Bazley's projection for a perturbed oscillator in two dimensions

(a) A particle in two dimensions has H = −∇² + V with V = V₀ + P, V₀ = r²/4 and P = 12/(r² + 2)² (ħ²/2m = 1). E₀ is its lowest energy with angular momentum ℓ = 1. Bound E₀ from below using only matrix elements of 1/P.
(b) As in (a), with P = 12/(r² + 4)².

Bounds are rounded outwards (lower ones down, upper ones up). Gaps and percentages come from the rounded numbers as printed.

(a) Writing ψ = re^(iθ)f(r) makes f a radial function in 4 dimensions, with ∇²f = f″ + 3f′/r and weight r³.

With V₀ alone the levels are eₙ = (1/2)(4n + 4), so E₀ ≥ 2. As P > 0, Cauchy–Schwarz gives P ≥ Σ|φᵢ⟩(M⁻¹)ᵢⱼ⟨φⱼ| over the first few eigenfunctions, with Mᵢⱼ = (φᵢ, φⱼ/P). This leaves all other levels unmoved. Here 1/P = r⁴/12 + r²/3 + 1/3. In units of ‖φ₀‖², integrals are averages over e^(−r²/2), with ⟨rⁿ⁺²⟩/⟨rⁿ⟩ = n + 4.

Start with φ₀ = e^(−r²/4):
  M₀₀ = ⟨1/3 + r²/3 + r⁴/12⟩ = 1/3 + 4/3 + 2 = 11/3
The lowest level moves to 2 + 3/11 = 25/11, which is under e₁ = 4 and so bounds E₀.

Add φ₁ = (1 − r²/4)e^(−r²/4), of energy 4 and squared norm 1/2:
  M₀₁ = ⟨1/3 + r²/4 − r⁶/48⟩ = 1/3 + 1 − 4 = −8/3
  M₁₁ = ⟨1/3 + r²/6 − r⁴/16 − r⁶/48 + r⁸/192⟩ = 1/3 + 2/3 − 3/2 − 4 + 10 = 11/2
On this span the operator is diag(e) + M⁻¹diag(‖φ‖²) = [[569/235, 24/235], [48/235, 973/235]]. Its characteristic equation 235E² − 1542E + 2351 = 0 has no root below 2.409, which is under e₂ = 6 and so bounds E₀.

Add φ₂ = (1 − r²/2 + r⁴/24)e^(−r²/4), of energy 6 and squared norm 1/3:
  M₀₂ = ⟨1/3 + r²/6 − 5r⁴/72 − r⁶/36 + r⁸/288⟩ = 1/3 + 2/3 − 5/3 − 16/3 + 20/3 = 2/3
  M₁₂ = ⟨1/3 + r²/12 − r⁴/9 − r⁶/96 + r⁸/96 − r¹⁰/1152⟩ = 1/3 + 1/3 − 8/3 − 2 + 20 − 20 = −4
  M₂₂ = ⟨1/3 − 5r⁴/36 + r⁶/72 + 25r⁸/1728 − 5r¹⁰/1728 + r¹²/6912⟩ = 1/3 − 10/3 + 8/3 + 250/9 − 200/3 + 140/3 = 67/9
On this span the operator is diag(e) + M⁻¹diag(‖φ‖²) = [[20339/8149, 48/281, 378/8149], [96/281, 1199/281, 24/281], [1134/8149, 36/281, 49599/8149]]. Its characteristic equation 8149E³ − 104709E² + 421595E − 524907 = 0 has no root below 2.462, which is under e₃ = 8 and so bounds E₀.

Upper bound. Take f = (2 + r²)φ with φ = e^(−r²/3), where the prefactor cancels the denominator of P. Averaging over the normalized φ², ⟨rⁿ⁺²⟩/⟨rⁿ⟩ = 3(n + 4)/4, so ⟨r²⟩ = 3, ⟨r⁴⟩ = 27/2 and ⟨r⁶⟩ = 81. Then
  norm = ⟨r⁴ + 4r² + 4⟩ = 27/2 + 12 + 4 = 59/2
  kinetic = ⟨4r⁶/9 − 8r⁴/9 + 4r²/9⟩ = 36 − 12 + 4/3 = 76/3
  potential = ⟨r⁶/4 + r⁴ + r² + 12⟩ = 81/4 + 27/2 + 3 + 12 = 195/4
and E₀ ≤ (76/3 + 195/4)/(59/2) = 889/354 < 2.512.

So 2.462 ≤ E₀ ≤ 2.512, a gap of 10% of the shift that P causes (0.499). Numerically (uncertified) E₀ ≈ 2.4985. On the same scale the lower bounds 2.000, 2.272, 2.409 and 2.462 miss it by 100%, 45%, 18% and 7.3%, and the upper by 2.7%.

(b) With V₀ alone the levels are eₙ = (1/2)(4n + 4), so E₀ ≥ 2. Here 1/P = r⁴/12 + 2r²/3 + 4/3.

Start with φ₀ = e^(−r²/4):
  M₀₀ = ⟨4/3 + 2r²/3 + r⁴/12⟩ = 4/3 + 8/3 + 2 = 6
The lowest level moves to 2 + 1/6 = 13/6, which is under e₁ = 4 and so bounds E₀.

Add φ₁ = (1 − r²/4)e^(−r²/4), of energy 4 and squared norm 1/2:
  M₀₁ = ⟨4/3 + r²/3 − r⁴/12 − r⁶/48⟩ = 4/3 + 4/3 − 2 − 4 = −10/3
  M₁₁ = ⟨4/3 − r⁴/6 + r⁸/192⟩ = 4/3 − 4 + 10 = 22/3
On this span the operator is diag(e) + M⁻¹diag(‖φ‖²) = [[329/148, 15/296], [15/148, 1211/296]]. Its characteristic equation 592E² − 3738E + 5381 = 0 has no root below 2.22, which is under e₂ = 6 and so bounds E₀.

Add φ₂ = (1 − r²/2 + r⁴/24)e^(−r²/4), of energy 6 and squared norm 1/3:
  M₀₂ = ⟨4/3 − 7r⁴/36 − r⁶/72 + r⁸/288⟩ = 4/3 − 14/3 − 8/3 + 20/3 = 2/3
  M₁₂ = ⟨4/3 − r²/3 − 7r⁴/36 + 5r⁶/144 + r⁸/144 − r¹⁰/1152⟩ = 4/3 − 4/3 − 14/3 + 20/3 + 40/3 − 20 = −14/3
  M₂₂ = ⟨4/3 − 2r²/3 − 5r⁴/36 + r⁶/12 + r⁸/432 − r¹⁰/432 + r¹²/6912⟩ = 4/3 − 8/3 − 10/3 + 16 + 40/9 − 160/3 + 140/3 = 82/9
On this span the operator is diag(e) + M⁻¹diag(‖φ‖²) = [[529/236, 69/944, 9/472], [69/472, 15653/3776, 87/1888], [27/472, 261/3776, 11439/1888]]. Its characteristic equation 30208E³ − 375960E² + 1449200E − 1698363 = 0 has no root below 2.2356, which is under e₃ = 8 and so bounds E₀.

Upper bound. Take f = (4 + r²)φ with φ = e^(−r²/3), where the prefactor cancels the denominator of P. Averaging over the normalized φ², ⟨rⁿ⁺²⟩/⟨rⁿ⟩ = 3(n + 4)/4, so ⟨r²⟩ = 3, ⟨r⁴⟩ = 27/2 and ⟨r⁶⟩ = 81. Then
  norm = ⟨r⁴ + 8r² + 16⟩ = 27/2 + 24 + 16 = 107/2
  kinetic = ⟨4r⁶/9 + 8r⁴/9 + 4r²/9⟩ = 36 + 12 + 4/3 = 148/3
  potential = ⟨r⁶/4 + 2r⁴ + 4r² + 12⟩ = 81/4 + 27 + 12 + 12 = 285/4
and E₀ ≤ (148/3 + 285/4)/(107/2) = 1447/642 < 2.2539.

So 2.2356 ≤ E₀ ≤ 2.2539, a gap of 7.5% of the shift that P causes (0.243). Numerically (uncertified) E₀ ≈ 2.24300. On the same scale the lower bounds 2.0000, 2.1666, 2.2200 and 2.2356 miss it by 100%, 31%, 9.5% and 3.0%, and the upper by 4.5%.